Partition function of an Ising antiferromagnet on a sawtooth ring of 8 triangles

Spins σ = ±1 on sites a to p have H = −ΣJσσ′ over 24 bonds.
J = −1: ab, ac, ao, ap, bc, cd, ce, de, ef, eg, fg, gh, gi, hi, ij, ik, jk, kl, km, lm, mn, mo, no, op
Bound ln Z at kT = 1.

Bounds are rounded outwards (lower ones down, upper ones up), and the gaps between them come from the printed numbers.

As a trial state, keep only the tree ab, ac, ao, ce, de, ef, eg, hi, ik, jk, km, lm, mo, no, op. Correlations multiply along it, with t = tanh(1) = 0.7616, so the other bonds' J⟨σσ⟩ are: ap via o, −t²; bc via a, −t²; cd via e, −t²; fg via e, −t²; gh via ecaomki, −t⁸; gi via ecaomk, t⁷; ij via k, −t²; kl via m, −t²; mn via o, −t². Gibbs–Bogoliubov adds (−7t² + t⁷ − t⁸)/T to 16 ln 2 + 15 ln cosh(1), so ln Z ≥ 13.572. Retuning the tree's correlations gives 14.951, with ab moving most, to −0.47.

If a random tree contains each bond with probability ρ, then H is the mean of tree models with couplings J/ρ, and convexity bounds ln Z from above. With the two trees
ab, ac, ap, ce, de, ef, eg, gi, hi, ij, ik, kl, mn, no, op
ac, ao, bc, cd, ef, fg, gh, gi, ij, jk, km, lm, mo, no, op
equally likely, ln Z ≤ 16 ln 2 + 9 ln cosh(2) + 6 ln cosh(1) ≤ 25.619. Over all 34,992 spanning trees, ρ is the effective resistance: 7/12 on ac, ao, ce, eg, gi, ik, km, mo; 31/48 on ab, ap, bc, cd, de, ef, fg, gh, hi, ij, jk, kl, lm, mn, no, op. That gives 25.299.

Any n sites can hold Σρ ≤ n − 1, and within that limit the best ρ evens out |J|/ρ. The densest part is the whole graph, with Σ|J| = 24 for 15 tree bonds. So ln Z ≤ 16 ln 2 + 15 ln cosh(8/5) ≤ 25.293, whatever the signs.

Splitting Z by the relative signs of some spins merges them into one, which feels the sum of their fields. Each line bounds one branch's ln Z with its own best ρ, after any constant ΣJσσ′/T among the merged spins.
a = b: field −2c − o − p; −1 + 15 ln 2 + ln cosh(2) + 13 ln cosh(21/13) ≤ 23.2153
a = −b: field −o − p; 1 + 15 ln 2 + 14 ln cosh(3/2) ≤ 23.3734
a = b = p: field −2c − 2o; −2 + 14 ln 2 + 2 ln cosh(2) + 11 ln cosh(18/11) ≤ 21.139
a = b = −p: field −2c; 14 ln 2 + ln cosh(2) + 12 ln cosh(3/2) ≤ 21.295
a = −b = p: field −2o; 14 ln 2 + ln cosh(2) + 12 ln cosh(3/2) ≤ 21.295
a = −b = −p: field 0; 2 + 14 ln 2 + 12 ln cosh(3/2) ≤ 21.970
a = b = p = c: field −d − e − 2o; −4 + 13 ln 2 + ln cosh(2) + 11 ln cosh(18/11) ≤ 17.121
a = b = p = −c: field d + e − 2o; 13 ln 2 + ln cosh(2) + 11 ln cosh(18/11) ≤ 21.121
a = b = −p = c: field −d − e; −2 + 13 ln 2 + 12 ln cosh(3/2) ≤ 17.277
a = b = −p = −c: field d + e; 2 + 13 ln 2 + 12 ln cosh(3/2) ≤ 21.277
a = −b = p = c: field −d − e − 2o; 13 ln 2 + ln cosh(2) + 11 ln cosh(18/11) ≤ 21.121
a = −b = p = −c: field d + e − 2o; 13 ln 2 + ln cosh(2) + 11 ln cosh(18/11) ≤ 21.121
a = −b = −p = c: field −d − e; 2 + 13 ln 2 + 12 ln cosh(3/2) ≤ 21.277
a = −b = −p = −c: field d + e; 2 + 13 ln 2 + 12 ln cosh(3/2) ≤ 21.277
The table sums Z over these branches and those of further splits, giving each its own retuned tree for the lower bound. The spins are picked greedily for the upper bound, in an untimed search. Gaps are relative to ln Z − 16 ln 2, which by enumeration is 5.748.
spins merged | ln Z ≥ | ln Z ≤ | gap | time
ab | 15.216 | 23.991 | 153% | 0.1 s
abp | 15.458 | 22.868 | 129% | 0.2 s
abpc | 15.446 | 23.000 | 131% | 0.4 s
abpcd | 15.686 | 21.876 | 108% | 0.7 s
abpcde | 15.676 | 22.009 | 110% | 1 s
abpcdef | 15.920 | 20.884 | 86% | 2 s
abpcdefg | 15.919 | 21.019 | 89% | 4 s

Of eight rings of 3 bonds, all are frustrated. Enumeration gives the levels −8 (×6562), −4 (×17488), 0 (×20440), 4 (×13552), … and ln Z = 16.838. Bethe's choice ρ = 1 gives 21.501, which the bounds already show to be too high. At other temperatures, without branching, ln Z is bounded as follows.
T | tree ≥ | exact | reweighted ≤
4 | 11.46 | 11.71 | 12.26
2 | 12.36 | 13.14 | 15.46
1/2 | 22.24 | 24.79 | 48.72
1/4 | 37.54 | 40.79 | 96.70